Moment hierarchy for the spin-1/2 XY model on the pendant-spin star lattice, J = (1, 1, 1)

Spins 1/2 with Pauli matrices X, Y, Z sit on the infinite star lattice with one extra site hanging from every site. Its 2D cell has twelve sites (A1 to A6, B1 to B6), and A6(0,−1) is A6 shifted by (0,−1) cells. Each cell's 15 bonds form three symmetry classes:
class 1, J₁ = 1: A1–A2, A1–A4, A2–A4, A3–A5, A3–A6, A5–A6 (making triangles)
class 2, J₂ = 1: A1–A6(0,−1), A2–A3, A4–A5(−1,0) (making dimers)
class 3, J₃ = 1: A1–B3, A2–B1, A3–B2, A4–B4, A5–B5, A6–B6 (to the pendant sites, making dimers)
H = Σ J (XᵢXⱼ + YᵢYⱼ) counts each bond once. Bound the ground-state energy per site, e.

Bounds and proved ranges are rounded outwards (lower ends down, upper ends up). Gaps and percentages come from the printed numbers.

Let t₁, t₂, t₃ be the means of ⟨XX + YY⟩ over each class. Then e = 0.5 t₁ + 0.25 t₂ + 0.5 t₃. Averaged over spin rotations about z, a bond has ⟨XX⟩ = ⟨YY⟩ = t/2. Squares give a first bound. Products are symmetrized, so that anticommuting strings cancel, and a string outside H is bounded by ±1.
Call A1 site 0 and A2, A4, A6(0,−1), B3 sites 1 to 4, with T₁ = X₀X₁+X₀X₂+Y₀Y₁+Y₀Y₂, T₂ = X₀X₃+Y₀Y₃ and T₃ = X₀X₄+Y₀Y₄. For V = 3.73 + 0.47 T₁ + 0.5 T₂ + T₃,
  0 ≤ V² = 13.9129 + 3.5062 T₁ + 3.73 T₂ + 7.46 T₃ + 0.2209 T₁² + 0.47 T₁T₂ + 0.94 T₁T₃ + 0.25 T₂² + T₂T₃ + T₃².
On average T₁ = 2t₁, T₂ = t₂, T₃ = t₃, T₁² ≤ 8 + 2t₁, T₁T₂ ≤ 4, T₁T₃ ≤ 4, T₂² ≤ 4, T₂T₃ ≤ 2 and T₃² ≤ 4, so 7.4542 t₁ + 3.73 t₂ + 7.46 t₃ ≥ −28.3201.
Multiplying by 0.06702 gives e ≥ −1.89802 + R, with the remainder R = 0.00042 t₁ + 0.00002 t₂ + 0.00004 t₃ (rounded away from zero). Since t₁ ≥ −2, t₂ ≥ −2 and t₃ ≥ −2, R ≥ −0.00096. So e ≥ −1.8990.

Any state bounds e from above. These repeat a unit along the given cell vectors, perhaps with commuting or disjoint gates on top, so that interval arithmetic can evaluate them on the infinite lattice.
optimized unit | repeated by | e ≤
twelve unentangled spins | (1,0) (0,1) | −1 + 10⁻⁶
twelve spins with 15 commuting gates exp(−iθSᶻSᶻ), one a bond, in local axes | (1,0) (0,1) | −1.1588
one 12-site cluster | (1,0) (0,1) | −1.2001
one 12-site cluster joined by two 4-site gates | (1,0) (0,1) | −1.2427

The matrix ⟨P†Q⟩ over any list of operators is positive semidefinite in every state. A ground state averaged over symmetries keeps its energy, so entries can be equated under translations and 12 point operations, and many vanish or coincide by spin symmetries and time reversal. Optimizing over the remaining entries, or moments, is a semidefinite program, whose dual certificate is verified in interval arithmetic. Lists are centred on A1 and B1, with 1 included, and reach is the sum of an operator's sites' distances from the centre, in bonds. For example, with A1, A2, A6(0,−1), B3 as sites 0 to 3, the matrix's real part includes
P \ Q | X₀ | X₁ | X₂ | iZ₀Y₂ | iZ₀Y₃
X₀ | 1 | (1/2)t₁ | (1/2)t₂ | (1/2)t₂ | (1/2)t₃
X₁ | (1/2)t₁ | 1 | ⟨X₁X₂⟩ | 0 | 0
X₂ | (1/2)t₂ | ⟨X₁X₂⟩ | 1 | −⟨Z₀Z₂⟩ | 0
iZ₀Y₂ | (1/2)t₂ | 0 | −⟨Z₀Z₂⟩ | 1 | ⟨Y₂Y₃⟩
iZ₀Y₃ | (1/2)t₃ | 0 | 0 | ⟨Y₂Y₃⟩ | 1

rung | operators added (how many at each centre) | moments | e ≥ | relative gap to −1.2427 | uncertified t₁, t₂, t₃ | seconds
1 | X, Y, Z to reach 1 (15+6); H's own bond strings to reach 1 (8+2) | 12 | −1.4522 | 17% | −0.76, −1.36, −1.47 | <0.1
2 | X, Y, Z to reach 3 (66+36); H's own bond strings to reach 6 (50+26) | 190 | −1.4215 | 14% | −0.64, −1.13, −1.64 | <0.1
3 | other Pauli strings on bonds to reach 4 (91+35) | 372 | −1.3048 | 5.0% | −0.55, −0.98, −1.57 | 0.2
4 | products of spins two steps apart to reach 3 (144+27) | 1013 | −1.2938 | 4.1% | −0.50, −0.97, −1.60 | 0.8
5 | three-spin products to reach 3 (351+81) | 1365 | −1.2775 | 2.8% | −0.47, −0.93, −1.62 | 3
6 | X, Y, Z to reach 4 (108+66); other Pauli strings on bonds to reach 8 (287+175); products of spins two steps apart to reach 4 (270+108) | 4480 | −1.2707 | 2.3% | −0.46, −0.90, −1.62 | 34
Three-spin products live on connected triples.

Starting from rung 5's −1.2775, each group of operators is either dropped or extended by one shell, and the extensions' gains were used to choose rung 6:
operators | e ≥ if dropped | next reach (how many) | moments | e ≥ if extended
X, Y, Z | −1.2807 | 4 (108+66) | 1930 | −1.2760
H's own bond strings | −1.2783 | 7 (78+46) | 1623 | −1.2773
other Pauli strings on bonds | −1.2815 | 5 (161+84) | 1831 | −1.2734
products of spins two steps apart | −1.2802 | 4 (270+108) | 2327 | −1.2747
three-spin products | −1.2938 | 4 (459+81) | 2189 | −1.2767
Dropping three-spin products costs most, 0.0163 or 47% of that rung's gap. Of the extensions that were run, that of other Pauli strings on bonds gains most, 0.0041 or 12% of that rung's gap. Adding other Pauli strings on bonds gained 0.1167 at first, but only 0.004 of that is lost by dropping them now.

Rung 6 raises the −1.8990 worked out above to −1.2707, with a separate certificate that isn't printed. So −1.2707 ≤ e ≤ −1.2427, which is 0.2427 to 0.2707 below the unentangled state's −1. Diagonalizing 12 sites with periods (1,0) (0,1) gives an uncertified −1.2766, which the lower bound rules out for the infinite lattice. Minimizing and maximizing a mean under rung 5 and e ≤ −1.2427 bounds it too.
symmetry-averaged mean | rung 6, uncertified | best trial state | proved range
t₁ | −0.465 | −0.410 | −0.582 to −0.296
t₂ | −0.904 | −0.722 | −1.302 to −0.476
t₃ | −1.625 | −1.715 | −1.832 to −1.342
XX on A1–B1 (2 steps) | 0.216 | not run | 0.130 to 0.272
XX on A1–B6(0,−1) (2 steps) | 0.413 | not run | 0.223 to 0.575
XX on A1–B2 (3 steps) | −0.157 | not run | −0.291 to −0.002
XX on A1–B2(0,−1) (3 steps) | −0.157 | not run | not run
XX on A1–B5 (4 steps) | 0.066 | not run | not run

At other values of J₃, rung 5 and a state with commuting gates, its repeating unit and angles chosen afresh for each row, give these bounds, beside the rung's uncertified means:
J₃ | e ≥ | e ≤ | relative gap | t₁ | t₂ | t₃ | XX on A1–B1
0.25 | −0.7600 | −0.6976 | 8.9% | −0.54 | −1.45 | −1.03 | 0.22
0.5 | −0.9074 | −0.8343 | 8.8% | −0.53 | −1.27 | −1.31 | 0.24
0.75 | −1.0829 | −0.9883 | 9.6% | −0.50 | −1.09 | −1.49 | 0.23
1.25 | −1.4858 | −1.3456 | 10% | −0.44 | −0.79 | −1.71 | 0.21
1.5 | −1.7041 | −1.5485 | 10% | −0.40 | −0.68 | −1.78 | 0.19
2 | −2.1603 | −2.0045 | 7.8% | −0.34 | −0.51 | −1.86 | 0.17